Barta's bound for the Heisenberg model on an 8-site fragment of the body-centred cubic lattice

For 8 spins 1/2, H = Σ Sᵢ·Sⱼ over 12 bonds: 1–3, 1–4, 2–3, 2–4, 3–5, 3–6, 4–5, 4–6, 5–7, 5–8, 6–7, 6–8. Bound the lowest energy E with total Sᶻ = 0, and the step from E to the lowest energy with Sᶻ = 1.

Bounds are rounded outwards (lower ones down, upper ones up) unless marked “about”. Errors and the step's range come from the printed bounds.

Rotating the sublattice {1,2,5,6} by π about z (Marshall) makes every exchange element −1/2, so E ≥ min Hψ/ψ for any ψ > 0 on the 70 configurations with 4 spins down. By Lieb–Mattis the ground state has spin (4 − 4)/2 = 0, so E is its energy. If a counts antiparallel bonds, ψ = 1 has Hψ/ψ = 3 − a. As a is at most 12 and averages 12×2×4×4/(8×7) = 48/7, −9 ≤ E ≤ −3.857.

Take ψ = tᵃ with t = 1.27. Exchanging an antiparallel bond's spins adds −½t^(the change in a) to the diagonal energy. The worst configuration at each a:
a | configurations | down spins of the worst | Hψ/ψ
12 | 2 | {1,2,5,6} | −3 − ½(8t⁻⁴ + 4t⁻⁶) ≥ −5.015
8 | 26 | {3,4,5,6} | −1 − ½(8) ≥ −5.000
6 | 40 | {1,3,5,7} | −½(6t²) ≥ −4.839
4 | 2 | {1,2,3,4} | 1 − ½(4t²) ≥ −2.226
So E ≥ −5.015.

For comparison, H is the sum of the stars of 2 and 4 bonds around {1,2,5,6}, with the minima −(2 + 2)/4 and −(4 + 2)/4, so E ≥ −2×1 − 2×1.5 = −5.

The eigenvector certifies −4.64576 ≤ E ≤ −4.64575. Barta's and Rayleigh's bounds, each optimized, with parameters counted after symmetry and errors relative to that upper end:
  tᵃ (1 parameter): −5.001 (7.6%) and −4.556 (1.9%)
  a factor per bond (2 parameters): −4.936 (6.2%) and −4.606 (0.86%)
  + pairs at distance 2 (4 parameters): −4.790 (3.1%) and −4.6429 (0.061%)
  + all pairs (4 parameters): −4.790 (3.1%) and −4.6429 (0.061%)
Rayleigh's best t is about 1.327, and at its unrounded value Barta's bound is about −5.3.

With 3 spins down, such functions give [−4.209, −4.1333]. So by them alone the singlet–triplet gap lies between −4.209 + 4.6429 = 0.4339 and −4.1333 + 4.79 = 0.6567. That sector's eigenvector certifies [−4.13659, −4.13658], and the two eigenvectors narrow the difference to [0.50916, 0.50918].